A Delsarte–Yudin test of an eigenspace embedding of the Grassmann graph of 2-dimensional subspaces of GF(2)⁴ with all antipodes as a ground state of 1/r on S¹⁹

N = 70 classical particles lie on the unit sphere in ℝ²⁰, and r is the chord between two. The energy E sums 1/r over all 2415 pairs, and E₀ is its minimum. The candidate is the vertices of the Grassmann graph of 2-dimensional subspaces of GF(2)⁴, which is distance-regular with intersection array {18, 8; 1, 9}, projected on the eigenspace −3 of its adjacency matrix and normalized, together with their negatives.

Bounds are rounded outwards (lower ones down, upper ones up). Unlike other decimals, differences from a bound (also as percentages) use its printed value, and shares of the slack are rounded so that they add up.

A vertex has 18, 16 others at graph distances 1, 2. The eigenvalue equation for the inner products t_i at distance i reads 18t₁ = −3, 1 + 9t₁ + 8t₂ = −3t₁, so they are −1/6, 1/8. Their squares sum to 7/4 over all vertices, which confirms the dimension 35/(7/4) = 20. The negatives repeat each count with the opposite sign.

With t = x·y = 1 − r²/2, a pair has f(t) = 1/(2 − 2t)^(1/2). The zonal polynomials of S¹⁹ are P₁ = t, P₂ = (20t² − 1)/19, P₃ = (22t³ − 3t)/19, P₄ = (176t⁴ − 44t² + 1)/133, … Decimals are calculated from unrounded values, and then rounded.
t | partners n | f | P₂ | P₃ | P₄
−1 | 1 | 0.5 | 1 | −1 | 1
−1/6 | 18 | 0.6546537 | −4/171 | 43/2052 | −1/1539
−1/8 | 16 | 0.6666667 | −11/304 | 85/4864 | 13/4864
1/8 | 16 | 0.7559289 | −11/304 | −85/4864 | 13/4864
1/6 | 18 | 0.7745967 | −4/171 | −43/2052 | −1/1539
So E/N = ½ Σ n f = 24.49402. The candidate's structure factors S_k = 1 + Σ n P_k are S₁ = 0, S₂ = 0, S₃ = 0, S₄ = 2821/1368, so it's a 3-design. Any configuration's S_k are sums of squares, and for h = Σ c_k P_k,
2E/N = 70c₀ − h(1) + Σ n (f − h) + Σ_(k≥1) c_k S_k.
A bound needs h ≤ f and c₁, c₂, … ≥ 0.

In an ideal 3-design, the 69 partners would have Σt = −1, Σt² = 5/2, Σt³ = −1. Gauss quadrature puts them at the roots of 98t² + 38t − 3, that is at −0.455, 0.0673, with weights 10.8, 58.2. Let h touch f nearby. The divided differences of f at −4/9, −4/9, 1/10, 1/10 are
order 0: 0.5883484, 0.5883484, 0.745356, 0.745356
order 1: 0.2036591, 0.2883813, 0.4140867
order 2: 0.1556122, 0.2308874
order 3: 0.1382606
Newton's products expand as
t + 4/9 = 4/9 + P₁
(t + 4/9)² = 401/1620 + (8/9) P₁ + (19/20) P₂
(t + 4/9)²(t − 1/10) = 319/16200 + (2183/8910) P₁ + (1349/1800) P₂ + (19/22) P₃
So h = 0.7201049 + 0.3758557 P₁ + 0.2514502 P₂ + 0.1194068 P₃. The slack f − h = (t + 4/9)²(t − 1/10)² f⁽⁴⁾(ξ)/24 is nonnegative, like every derivative of f. Hence E₀/N ≥ (70c₀ − h(1))/2 ≈ (70 × 0.7201049 − 1.466818)/2, and
24.4702 ≤ E₀/N ≤ 24.4941.

These bounds differ by 0.0239, which is 5.8% of the 0.415 saved over random positions. Of the slack, 49.9% comes from t = −1, 21.6% from t = −1/6, 18.7% from t = −1/8, 0.9% from t = 1/8 and 8.9% from t = 1/6. The candidate is not a ground state: numerical descent reaches a verified E/N ≤ 24.4826, which is below the candidate's E/N by 0.0114, or 48% of the gap. So 24.4702 ≤ E₀/N ≤ 24.4826.

Lower degrees give 24.22 (degree 1, contacts at −0.014) and 24.403 (degree 2, contacts at −1, 0.022).